An electron around a charged core in a spherical shell: local-energy bounds

In effective atomic units, H = −½∇² − 2/r acts in the 3D continuum region 1 < r < 3, with ψ = 0 on both walls. Bound E, the lowest level with ℓ = 0, from both sides. Levels are counted within that sector.

Bounds, including intermediate ones, are rounded outwards (lower ones down, upper ones up). Gaps and shortfalls come from the printed numbers.

Since −2/r ≥ −2, and the lowest level without it is at least 1.233, E ≥ −0.7670. Removing the walls at r = 1 and 3 lowers every level, to the Coulomb level n = 1, so E ≥ −2²/(2·1²) = −2.000.

Put r = 1 + 2x and write the radial function as f(x)/r. On 0 < x < 1,
  Hf = [−(1 + 2x)f″ − 16f]/(8 + 16x).
The boundary conditions are f(0) = 0 and f(1) = 0. If f > 0 inside, E lies between the extremes of the local energy e = Hf/f (Barta). For e to stay finite, f needs f″(0) = 0 and f″(1) = 0.

For f = a₀ + a₁x + a₂x² + a₃x³ + a₄x⁴ that means a₀ = 0, a₂ = 0, a₀ + a₁ + a₂ + a₃ + a₄ = 0 and a₂ + 3a₃ + 6a₄ = 0, so f = x − 2x³ + x⁴ = x(1 − x)(1 + x − x²). Then e = (−1 + 2x + 4x²)/(2 + 6x + 2x² − 4x³), which is least at x = 0 and greatest at x = 1, so −0.5 ≤ E ≤ 5/6.

Degree 6 allows:
  f = x(1 − x)(15 + 15x − 29x² + 13x³ − 2x⁴) = 15x − 44x³ + 42x⁴ − 15x⁵ + 2x⁶,
  f′ = 15 − 132x² + 168x³ − 75x⁴ + 12x⁵,
  f″ = −264x + 504x² − 300x³ + 60x⁴,
  (8 + 16x)·Hf = 24x + 24x² − 4x³ − 132x⁴ + 120x⁵ − 32x⁶,
  e = (6 + 12x + 11x² − 22x³ + 8x⁴)/(30 + 90x + 2x² − 90x³ + 48x⁴ − 8x⁵).
Expand both polynomials in x^j(1 − x)^(5 − j):
j | numerator | denominator | ratio
0 | 6 | 30 | 0.2000
1 | 42 | 240 | 0.1750
2 | 119 | 662 | 0.1798
3 | 143 | 756 | 0.1892
4 | 75 | 384 | 0.1953
5 | 15 | 72 | 0.2083
The denominators are positive, so f has no other zero and e is a weighted mean of the ratios. Rows 1 and 5, rounded outwards, prove 0.1750 ≤ E ≤ 0.2084. Subdivision sharpens that to 0.1823 ≤ E ≤ 0.2084, with e least near x = 0.26.

Degree 9 does better:
  f = x(1 − x)(216 + 216x − 414x² + 163x³ + 14x⁴ − 36x⁵ + 16x⁶ − 3x⁷) = 216x − 630x³ + 577x⁴ − 149x⁵ − 50x⁶ + 52x⁷ − 19x⁸ + 3x⁹,
  f′ = 216 − 1890x² + 2308x³ − 745x⁴ − 300x⁵ + 364x⁶ − 152x⁷ + 27x⁸,
  f″ = −3780x + 6924x² − 2980x³ − 1500x⁴ + 2184x⁵ − 1064x⁶ + 216x⁷,
  (8 + 16x)·Hf = 324x + 636x² − 788x³ − 1772x⁴ + 3200x⁵ − 2504x⁶ + 1080x⁷ − 128x⁸ − 48x⁹,
  e = (81 + 240x + 43x² − 400x³ + 400x⁴ − 226x⁵ + 44x⁶ + 12x⁷)/(432 + 1296x + 36x² − 1330x³ + 680x⁴ − 16x⁵ − 112x⁶ + 58x⁷ − 12x⁸).
Expand both polynomials in x^j(1 − x)^(8 − j):
j | numerator | denominator | ratio
0 | 81 | 432 | 0.18750
1 | 888 | 4752 | 0.18687
2 | 3991 | 21204 | 0.18822
3 | 9434 | 50294 | 0.18758
4 | 13115 | 70170 | 0.18690
5 | 11170 | 59676 | 0.18718
6 | 5719 | 30472 | 0.18768
7 | 1608 | 8600 | 0.18698
8 | 194 | 1032 | 0.18798
Rows 1 and 2, rounded outwards, prove 0.18686 ≤ E ≤ 0.18822. Subdivision sharpens that to 0.18729 ≤ E ≤ 0.18799, with e least near x = 0.59.

The next level in the sector is Δ ≈ 3.67 higher. Polynomials fitted to flatten e about a numerical solution's energy, checked exactly, give:
degree | lower | upper | gap/Δ | seconds
6 | 0.182 | 0.193 | 0.0030 | 0.007
8 | 0.18707 | 0.18772 | 1.8e-4 | 0.01
10 | 0.187370 | 0.187407 | 1.0e-5 | 0.02
12 | 0.1873870 | 0.1873894 | 6.5e-7 | 0.02

At E ≈ 0.1874 the eigenfunction's series begins x − 2.92x³ + 2.67x⁴ − 0.648x⁵, and f/216 begins x − 2.92x³ + 2.67x⁴ − 0.690x⁵. The printed f of degree 9 has ⟨r⟩ ≈ 1.961, against 1.961 for the eigenfunction (both uncertified). Its bounds are 1.9e-4 Δ apart, while its mean energy agrees with E to 1e-8 Δ. The comparison bounds fall short of the best upper bound by 0.26 Δ (potential's minimum) and 0.60 Δ (free atom).

Local-energy bounds on the lowest level at four values of ℓ:
ℓ | lower | upper
0 | 0.1873 | 0.1874
1 | 0.4742 | 0.4743
2 | 1.0286 | 1.0287
3 | 1.8169 | 1.8170
So E lies below every level of ℓ = 1, 2 and 3.